Sums of squares for a spin-½ chain with XXX, YYZ, ZYY and XX terms

Each site n ∈ ℤ has a spin ½, with Pauli matrices Xₙ, Yₙ, Zₙ, and

H = Σₙ [XₙXₙ₊₁Xₙ₊₂ + 2 (YₙYₙ₊₁Zₙ₊₂ + ZₙYₙ₊₁Yₙ₊₂) − XₙXₙ₊₁].

Bound the ground-state energy per site, e, by writing H as a constant plus squares.

Bounds are rounded outwards (lower ones down, upper ones up), but values after ≈ are rounded to the nearest. Gaps come from the printed numbers.

Term by term, e ≥ −6. Anticommuting terms do better, with a term shared among its translates where that helps: ((2/3)Y₁Y₂Z₃ + (2/3)Y₂Y₃Z₄ + (2/3)Y₃Y₄Z₅)² = 4/3 and (X₁X₂X₃ + Z₁Y₂Y₃ + Z₃Y₄Y₅)² = 3, which leaves −X₁X₂, so e ≥ −1 − √(4/3) − √3 ≥ −3.887.

A square A†A has a nonnegative mean, and a Pauli string's lies in [−1, 1]. Write ≃ for equality once summed over translates.
A = 5 − 2X₂X₃ + 2X₁X₂X₃ + 4Y₃Y₄Z₅ has A†A = 49 − 8X₁ − 20X₂X₃ + 20X₁X₂X₃ + 40Y₃Y₄Z₅ ≃ 49 − 8X₁ − 20X₁X₂ + 20X₁X₂X₃ + 40Y₁Y₂Z₃.
B = 9 + 3X₃ + 5Z₁Y₂Y₃ + 5Z₂Y₃Y₄ + 5Z₃Y₄Y₅ has B†B = 165 + 54X₃ + 90Z₁Y₂Y₃ + 90Z₂Y₃Y₄ + 90Z₃Y₄Y₅ ≃ 165 + 54X₁ + 270Z₁Y₂Y₃.
The summand of H is then ≃ (1/20) A†A + (1/135) B†B − 661/180, so e ≥ −661/180 ≈ −3.6722.

A better choice:
C = 10 + X₃ − 2X₂X₃ + 3X₁X₂X₃ + 4Y₁Y₂Z₃ + 3Y₂Y₃Z₄ + 5Y₃Y₄Z₅ + Z₃Y₄Y₅ has C†C = 165 − 12X₁ − 4X₂ + 20X₃ + 6X₁X₂ − 40X₂X₃ + 10X₃X₅ + 60X₁X₂X₃ + 80Y₁Y₂Z₃ − 16Y₁Z₂Y₃ + 60Y₂Y₃Z₄ + 12Z₂Z₃Z₄ + 100Y₃Y₄Z₅ + 20Z₃Y₄Y₅ − 18X₁Z₂Z₃Z₄ + 6Y₂X₃X₄Y₅ + 8Y₁Y₂Y₄Y₅ ≃ 165 + 4X₁ − 34X₁X₂ + 10X₁X₃ + 60X₁X₂X₃ + 240Y₁Y₂Z₃ − 16Y₁Z₂Y₃ + 20Z₁Y₂Y₃ + 12Z₁Z₂Z₃ − 18X₁Z₂Z₃Z₄ + 6Y₁X₂X₃Y₄ + 8Y₁Y₂Y₄Y₅.
D = 10 + X₃ − 2X₂X₃ − X₁X₃ + 3X₁X₂X₃ − Y₁Y₂Z₃ + 5Z₁Y₂Y₃ + 4Z₂Y₃Y₄ + 6Z₃Y₄Y₅ has D†D = 193 − 14X₁ − 10X₂ + 20X₃ + 10X₁X₂ − 40X₂X₃ − 30X₁X₃ + 60X₁X₂X₃ − 30Y₁Y₂Z₃ + 4Y₁Z₂Y₃ + 102Z₁Y₂Y₃ + 20Z₁Z₂Z₃ − 16Y₂Z₃Y₄ + 80Z₂Y₃Y₄ + 120Z₃Y₄Y₅ + 24X₁Y₂Z₃Y₄ − 8Y₁X₂X₃Y₄ − 12Y₁Y₂Y₄Y₅ ≃ 193 − 4X₁ − 30X₁X₂ − 30X₁X₃ + 60X₁X₂X₃ − 30Y₁Y₂Z₃ − 12Y₁Z₂Y₃ + 302Z₁Y₂Y₃ + 20Z₁Z₂Z₃ + 24X₁Y₂Z₃Y₄ − 8Y₁X₂X₃Y₄ − 12Y₁Y₂Y₄Y₅.
E = 7X₃ + 11X₂X₃ − 8X₁X₃ − 8X₁X₂X₃ + Y₁Y₂Z₃ + 6Y₂Y₃Z₄ + 5Z₂Y₃Y₄ − Z₃Y₄Y₅ has E†E = 361 − 288X₁ + 282X₂ − 288X₁X₂ + 60X₂X₄ + 22Y₁Z₂Y₃ − 16Z₁Y₂Y₃ + 110Y₂Z₃Y₄ − 132Z₂Z₃Z₄ − 80X₁Y₂Z₃Y₄ + 96X₁Z₂Z₃Z₄ + 10Y₁X₂X₃Y₄ − 12Y₂X₃X₄Y₅ − 2Y₁Y₂Y₄Y₅ ≃ 361 − 6X₁ − 288X₁X₂ + 60X₁X₃ + 132Y₁Z₂Y₃ − 16Z₁Y₂Y₃ − 132Z₁Z₂Z₃ − 80X₁Y₂Z₃Y₄ + 96X₁Z₂Z₃Z₄ − 2Y₁X₂X₃Y₄ − 2Y₁Y₂Y₄Y₅.
The summand of H is then ≃ 0.0091 C†C + 0.00611 D†D + 0.00171 E†E − 3.29804 − 0.0017 X₁ − 0.01482 X₁X₂ − 0.0103 X₁X₃ + 0.0874 X₁X₂X₃ − 0.0007 Y₁Y₂Z₃ − 0.0068 Y₁Z₂Y₃ + 0.00014 Z₁Y₂Y₃ − 0.00568 Z₁Z₂Z₃ − 0.00984 X₁Y₂Z₃Y₄ − 0.00036 X₁Z₂Z₃Z₄ − 0.0023 Y₁X₂X₃Y₄ + 0.00394 Y₁Y₂Y₄Y₅, so e ≥ −3.44202, after subtracting the sizes of the leftover strings.

Matrix-product states of bond dimension χ give e ≤ −2.605 (χ = 2), −3.091 (χ = 4), −3.101 (χ = 8) and −3.103 (χ = 16 to 32). From its unrounded means, the best has ⟨C†C⟩ = 13.3, ⟨D†D⟩ = 21 and ⟨E†E⟩ = 12. With their weights these contribute 0.121 + 0.128 + 0.021 = 0.270 to its excess of about 0.339 over −3.44202, and the leftover strings the rest. The best product state found has −2.000, which puts the correlation energy at about 1.103. Gaps to −3.103 below are fractions of that.

A semidefinite program finds the best squares built from all strings, of limited length, in a window of sites, with leftover terms of H bounded by their size:

most factors | most sites spanned | window | strings | e ≥ | gap | time
1 | 1 | 4 | 13 | −6 | 263% | 0.02 s
1 | 1 | 12 | 37 | −6 | 263% | 0.01 s
2 | 2 | 4 | 40 | −4.072 | 88% | 0.02 s
2 | 2 | 10 | 112 | −3.802 | 63% | 0.06 s
2 | 3 | 6 | 100 | −3.381 | 25% | 0.05 s
3 | 3 | 4 | 112 | −3.568 | 42% | 0.04 s
3 | 3 | 6 | 208 | −3.263 | 15% | 0.2 s
2 | 3 | 10 | 184 | −3.319 | 20% | 0.2 s
3 | 3 | 8 | 304 | −3.172 | 6.3% | 0.7 s
3 | 3 | 12 | 496 | −3.147 | 4.0% | 6 s
3 | 4 | 6 | 397 | −3.263 | 15% | 0.4 s
4 | 4 | 6 | 640 | −3.263 | 15% | 2 s

So −3.147 ≤ e ≤ −3.103. The lower bound comes from the row (3, 3, 12), by a separate certificate that is not printed.

uncertified mean | best row's optimum | trial state
XₙXₙ₊₁Xₙ₊₂ | −0.610 | −0.647
YₙYₙ₊₁Zₙ₊₂ | −0.447 | −0.420
ZₙYₙ₊₁Yₙ₊₂ | −0.447 | −0.420
XₙXₙ₊₁ | 0.748 | 0.775
Xₙ | −0.567 | −0.626
XₙXₙ₊₂ | 0.552 | 0.575
YₙZₙ₊₁Yₙ₊₂ | −0.434 | −0.417
ZₙZₙ₊₁Zₙ₊₂ | 0.431 | 0.417
XₙYₙ₊₁Zₙ₊₂Yₙ₊₃ | 0.324 | 0.341